Which excitation classes a density-matrix bound needs: bromomethane (CH₃Br), (8e, 8o)

The model geometry is C3v, with these bond lengths in Å: C–Br 1.93; each C–H 1.09. Angle: H1–C–H2 110°. H is the Coulomb Hamiltonian of 8 electrons in the 8 natural orbitals of a ¹A′ CASSCF/cc-pVDZ solution, with 18 inner orbitals (13 a′, 5 a″) kept full. This finite model is defined by its integrals in double precision, and its lower bounds say nothing about the continuum.

Orbitals (Cs labels; main atomic weights):
1 (a′): σ(C–H); C 2s 48%, H 1s 45%
2 (a′): σ(C–H1); C 2p 56%, H1 1s 28%
3 (a″): σ(C–H2, C–H3); C 2p 56%, H2/H3 1s 43%
4 (a′): σ(C–Br); Br 4p 57%, C 2p 36%
5 (a′): σ*(C–Br); Br 4p 38%, C 2p 36%
6 (a′): σ*(C–H1); C 2p 36%, H1 1s 35%, non-valence 12%
7 (a″): σ*(C–H2, C–H3); H2/H3 1s 52%, C 2p 36%, non-valence 12%
8 (a′): σ*(C–H); H 1s 51%, C 2s 30%

The determinant Φ with occupations |22220000⟩ lies at −2611.9991 hartree. E is H's lowest singlet eigenvalue, in millihartree (mEh) from there, and −E will be called the correlation energy. If operators are sorted by whether each index is filled or empty in Φ, which classes tighten the lower bound?

Energy bounds are rounded outwards (lower ones down, upper ones up). The gaps and percentages that follow come from the printed numbers.

⟨H⟩ is linear in the one- and two-electron density matrices (the moments), so its minimum under conditions that every state obeys is a lower bound, here certified in interval arithmetic. The minimizing moments are called the optimum. With annihilators a, occupations n = a†a and their total N, ⟨B†B⟩ ≥ 0 for any linear combination B of monomials aa (D), a†a† (Q) or a†a (G). For aaa (T1) or a†aa (T2), the three-electron terms cancel in ⟨B†B + BB†⟩ ≥ 0. The moments are spin-invariant, and obey the sum rules ⟨X(N − 8)⟩ = ⟨XS_z⟩ = 0 for X = 1 or a†a.

Full CI (924 ¹A′ functions) gives a state Ψ with the leading weights |22220000⟩ 0.954, |22202000⟩ 0.012, |11220101⟩ 0.0040, |12120011⟩ 0.0040, |20220200⟩ 0.0039, |22020020⟩ 0.0039 and occupations 1.983, 1.977, 1.977, 1.968, 0.033, 0.021, 0.021, 0.019. Ψ proves E ≤ −87.432 and is numerically exact, so a lower bound's gap to that is its own slack. DQG gives E ≥ −99.35 in 0.2 s, a gap of 11.918 mEh, or 14% of the correlation energy.

Write o for an annihilator on the filled orbitals 1, 2, 3 and 4, and v for one on the empty 5, 6, 7 and 8. The column Φ has ⟨B†B⟩, or ⟨B†B + BB†⟩, in Φ for a monomial B on distinct spin orbitals. Moments are uncertified. Barring one class of monomials from the B of DQG gives:
class | monomials | Φ | E ≥ without it | factor on the gap
oo (D) | C(8,2) = 28 | 1 | −101.66 | ×1.19
ov (D) | 8×8 = 64 | 0 | −99.71 | ×1.03
vv (D) | C(8,2) = 28 | 0 | −101.69 | ×1.20
o†o† (Q) | C(8,2) = 28 | 0 | −102.07 | ×1.23
o†v† (Q) | 8×8 = 64 | 0 | −99.46 | ×1.01
v†v† (Q) | C(8,2) = 28 | 1 | −101.98 | ×1.22
o†o (G) | 8×8 = 64 | 0 | −110.7 | ×1.95
o†v (G) | 8×8 = 64 | 0 | −513 | ×35.7
v†o (G) | 8×8 = 64 | 1 | −510 | ×35.5
v†v (G) | 8×8 = 64 | 0 | −111.9 | ×2.05

Without vv, the optimum violates D, for example on orbitals 4 [σ(C–Br)], 5 [σ*(C–Br)] and 6 [σ*(C–H1)]. Take B₁ = a₄↓a₄↑, B₂ = a₅↓a₅↑ and B₃ = a₆↓a₆↑.
rounded mean of | Ψ | optimum
B₁†B₁ = n₄↑n₄↓ | 0.9803 | 0.9800
B₂†B₂ = n₅↑n₅↓ | 0.0125 | 0.0145
B₃†B₃ = n₆↑n₆↓ | 0.0047 | 0.0054
B₁†B₂ = a†₄↑a†₄↓a₅↓a₅↑ | −0.1080 | −0.1197
B₁†B₃ = a†₄↑a†₄↓a₆↓a₆↑ | −0.0040 | −0.0174
B₂†B₃ = a†₅↑a†₅↓a₆↓a₆↑ | 0.0013 | −0.0032
For B = B₁ + 6B₂ + 4B₃, the last column gives ⟨B†B⟩ = 0.9800 + 36×0.0145 + 16×0.0054 − 12×0.1197 − 8×0.0174 − 48×0.0032 = −0.1408, against 0.2399 in Ψ.

Without o†o†, the optimum violates Q, for example on orbitals 2 [σ(C–H1)], 4 [σ(C–Br)] and 5 [σ*(C–Br)]. Take B₁ = a†₅↑a†₅↓, B₂ = a†₄↑a†₄↓ and B₃ = a†₂↑a†₂↓.
rounded mean of | Ψ | optimum
B₁†B₁ = (1−n₅↑)(1−n₅↓) = 1 − n₅↑ − n₅↓ + n₅↑n₅↓ | 0.980 | 0.980
B₂†B₂ = (1−n₄↑)(1−n₄↓) = 1 − n₄↑ − n₄↓ + n₄↑n₄↓ | 0.012 | 0.013
B₃†B₃ = (1−n₂↑)(1−n₂↓) = 1 − n₂↑ − n₂↓ + n₂↑n₂↓ | 0.006 | 0.006
B₁†B₂ = a₅↓a₅↑a†₄↑a†₄↓ = a†₄↑a†₄↓a₅↓a₅↑ | −0.108 | −0.119
B₁†B₃ = a₅↓a₅↑a†₂↑a†₂↓ = a†₂↑a†₂↓a₅↓a₅↑ | −0.009 | −0.017
B₂†B₃ = a₄↓a₄↑a†₂↑a†₂↓ = a†₂↑a†₂↓a₄↓a₄↑ | 0.001 | −0.006
For B = B₁ + 6B₂ + 4B₃, the last column gives ⟨B†B⟩ = 0.980 + 36×0.013 + 16×0.006 − 12×0.119 − 8×0.017 − 48×0.006 = −0.308, against 0.188 in Ψ.

Without o†v, the optimum violates G, for example on orbitals 2 [σ(C–H1)], 3 [σ(C–H2, C–H3)], 6 [σ*(C–H1)] and 7 [σ*(C–H2, C–H3)]. Take B₁ = a†₇↑a₃↑, B₂ = a†₇↓a₃↓ and B₃ = a†₂↑a₆↑.
rounded mean of | Ψ | optimum
B₁†B₁ = n₃↑(1−n₇↑) = n₃↑ − n₃↑n₇↑ | 0.987 | 0.932
B₂†B₂ = n₃↓(1−n₇↓) = n₃↓ − n₃↓n₇↓ | 0.987 | 0.932
B₃†B₃ = (1−n₂↑)n₆↑ = n₆↑ − n₂↑n₆↑ | 0.009 | 0.068
B₁†B₂ = a†₃↑a₇↑a†₇↓a₃↓ = −a†₃↑a†₇↓a₇↑a₃↓ | 0.003 | 0.001
B₁†B₃ = a†₃↑a₇↑a†₂↑a₆↑ = a†₂↑a†₃↑a₇↑a₆↑ | 0.015 | 0.250
B₂†B₃ = a†₃↓a₇↓a†₂↑a₆↑ = a†₂↑a†₃↓a₇↓a₆↑ | 0.034 | 0.249
For B = B₁ + B₂ − 3B₃, the last column gives ⟨B†B⟩ = 0.932 + 0.932 + 9×0.068 + 2×0.001 − 6×0.250 − 6×0.249 = −0.516, against 1.767 in Ψ.

Now add one three-index class to DQG. An eigenvalue is the least value of a condition's mean square over B with coefficients of norm 1, here at the DQG optimum (– if above −10⁻⁵).
class | monomials | Φ | eigenvalue | E ≥ | gap closed
ooo (T1) | C(8,3) = 56 | 1 | – | −99.35 | 0%
oov (T1) | C(8,2)×8 = 224 | 0 | −0.0042 | −95.50 | 32%
ovv (T1) | 8×C(8,2) = 224 | 0 | −0.0051 | −95.29 | 34%
vvv (T1) | C(8,3) = 56 | 1 | – | −99.35 | 0%
o†oo (T2) | 8×C(8,2) = 224 | 0 | −0.0013 | −99.24 | 0.9%
o†ov (T2) | 8×8×8 = 512 | 0 | −0.0042 | −94.89 | 37%
o†vv (T2) | 8×C(8,2) = 224 | 1 | – | −99.35 | 0%
v†oo (T2) | 8×C(8,2) = 224 | 1 | – | −99.35 | 0%
v†ov (T2) | 8×8×8 = 512 | 0 | −0.0037 | −94.95 | 37%
v†vv (T2) | 8×C(8,2) = 224 | 0 | −0.00032 | −99.34 | 0.1%

Within o†ov, the DQG optimum violates T2, for example on orbitals 1 [σ(C–H)], 2 [σ(C–H1)], 6 [σ*(C–H1)] and 8 [σ*(C–H)]. Take B₁ = a†₂↓a₆↑a₁↑ and B₂ = a†₁↓a₈↑a₁↑ (braces are anticommutators).
rounded mean of | Ψ | DQG
{B₁†, B₁} = n₁↑(1−n₂↓)n₆↑ + (1−n₁↑)n₂↓(1−n₆↑) = n₂↓ − n₁↑n₂↓ + n₁↑n₆↑ − n₂↓n₆↑ | 0.0101 | 0.0087
{B₂†, B₂} = n₁↑(1−n₁↓)n₈↑ + (1−n₁↑)n₁↓(1−n₈↑) | 0.0035 | 0.0002
{B₁†, B₂} = −[n₁↑ + (1−n₁↑)]a†₁↓a†₆↑a₈↑a₂↓ = −a†₁↓a†₆↑a₈↑a₂↓ | 0.0031 | 0.0031
In the last column the cross term's size exceeds the Cauchy–Schwarz limit √(0.0087×0.0002) = 0.0013. For B = B₁ − 2B₂, ⟨B†B + BB†⟩ = 0.0087 + 4×0.0002 − 4×0.0031 = −0.0029, against 0.0117 in Ψ. Alone, this 2×2 block gives E ≥ −99.32, closing 0.3% of the gap.

Two classes in the same B also bring their cross terms. The best six of the 21 pairs within T1 or T2:
pair | their separate shares | E ≥ | gap closed
oov with vvv | 32% and 0% | −91.86 | 63%
o†vv with v†ov | 0% and 37% | −91.98 | 62%
o†ov with v†oo | 37% and 0% | −92.12 | 61%
ooo with ovv | 0% and 34% | −92.18 | 60%
o†ov with v†vv | 37% and 0.1% | −92.88 | 54%
o†oo with v†ov | 0.9% and 37% | −92.93 | 54%

Across oov and vvv, the DQG optimum violates T1, for example on orbitals 1 [σ(C–H)], 4 [σ(C–Br)], 5 [σ*(C–Br)] and 8 [σ*(C–H)]. Take B₁ = a₈↑a₅↓a₅↑, B₂ = a₈↑a₄↓a₄↑ and B₃ = a₅↑a₄↓a₁↑.
rounded mean of | Ψ | DQG
{B₁†, B₁} = n₅↑n₅↓n₈↑ + (1−n₅↑)(1−n₅↓)(1−n₈↑) = 1 − n₅↑ − n₅↓ − n₈↑ + n₅↑n₅↓ + n₅↑n₈↑ + n₅↓n₈↑ | 0.9714 | 0.9790
{B₂†, B₂} = n₄↑n₄↓n₈↑ + (1−n₄↑)(1−n₄↓)(1−n₈↑) | 0.0200 | 0.0156
{B₃†, B₃} = n₁↑n₄↓n₅↑ + (1−n₁↑)(1−n₄↓)(1−n₅↑) | 0.0038 | 0.0026
{B₁†, B₂} = [n₈↑ + (1−n₈↑)]a†₅↑a†₅↓a₄↓a₄↑ = a†₅↑a†₅↓a₄↓a₄↑ | −0.1080 | −0.1191
{B₁†, B₃} = [n₅↑ + (1−n₅↑)]a†₅↓a†₈↑a₄↓a₁↑ = a†₅↓a†₈↑a₄↓a₁↑ | −0.0194 | −0.0169
{B₂†, B₃} = [n₄↓ + (1−n₄↓)]a†₄↑a†₈↑a₅↑a₁↑ = a†₄↑a†₈↑a₅↑a₁↑ | 0.0055 | 0.0056
For B = B₁ + 7B₂ − 6B₃, the last column gives ⟨B†B + BB†⟩ = 0.9790 + 49×0.0156 + 36×0.0026 − 14×0.1191 + 12×0.0169 − 84×0.0056 = −0.0980, against 0.3470 in Ψ. Alone, this 3×3 block gives E ≥ −99.23, closing 1.0% of the gap.

Across o†vv and v†ov, the DQG optimum violates T2, for example on orbitals 1 [σ(C–H)], 4 [σ(C–Br)], 5 [σ*(C–Br)] and 8 [σ*(C–H)]. Take B₁ = a†₁↓a₈↓a₅↑ and B₂ = a†₈↑a₅↑a₄↑.
rounded mean of | Ψ | DQG
{B₁†, B₁} = (1−n₁↓)n₅↑n₈↓ + n₁↓(1−n₅↑)(1−n₈↓) = n₁↓ − n₁↓n₅↑ − n₁↓n₈↓ + n₅↑n₈↓ | 0.9730 | 0.9800
{B₂†, B₂} = n₄↑n₅↑(1−n₈↑) + (1−n₄↑)(1−n₅↑)n₈↑ | 0.0019 | 0.0001
{B₁†, B₂} = [n₅↑ + (1−n₅↑)]a†₈↑a†₈↓a₄↑a₁↓ = a†₈↑a†₈↓a₄↑a₁↓ | −0.0149 | −0.0370
In the last column the cross term's size exceeds the Cauchy–Schwarz limit √(0.9800×0.0001) = 0.0099. For B = B₁ + 17B₂, ⟨B†B + BB†⟩ = 0.9800 + 289×0.0001 − 34×0.0370 = −0.2491, against 1.0155 in Ψ. Alone, this 2×2 block gives E ≥ −99.23, closing 1.0% of the gap.

From the best pair, classes are added according to the eigenvalue that they expose at the last optimum.
added | eigenvalue | spin-adapted operators | E ≥ | gap over −E | DQG gap closed | seconds
oov, vvv | −0.0079 | 112 | −91.86 | 5.1% | 63% | 0.3
ovv | −0.0025 | 200 | −90.64 | 3.7% | 73% | 0.5
o†ov | −0.0010 | 392 | −90.45 | 3.5% | 75% | 0.6
ooo | −0.00058 | 416 | −90.06 | 3.0% | 78% | 0.7
v†oo | −0.00023 | 504 | −89.97 | 2.9% | 79% | 0.8
v†vv | −0.00037 | 592 | −88.973 | 1.8% | 87% | 1.0
v†ov | −0.00036 | 784 | −88.327 | 1.0% | 92% | 2.2
o†oo | −0.00017 | 872 | −87.962 | 0.61% | 96% | 3.3
o†vv | −0.00007 | 960 | −87.711 | 0.32% | 98% | 4.0

With 12% of the operators, oov and vvv bring 64% of what all of T1 and T2 bring.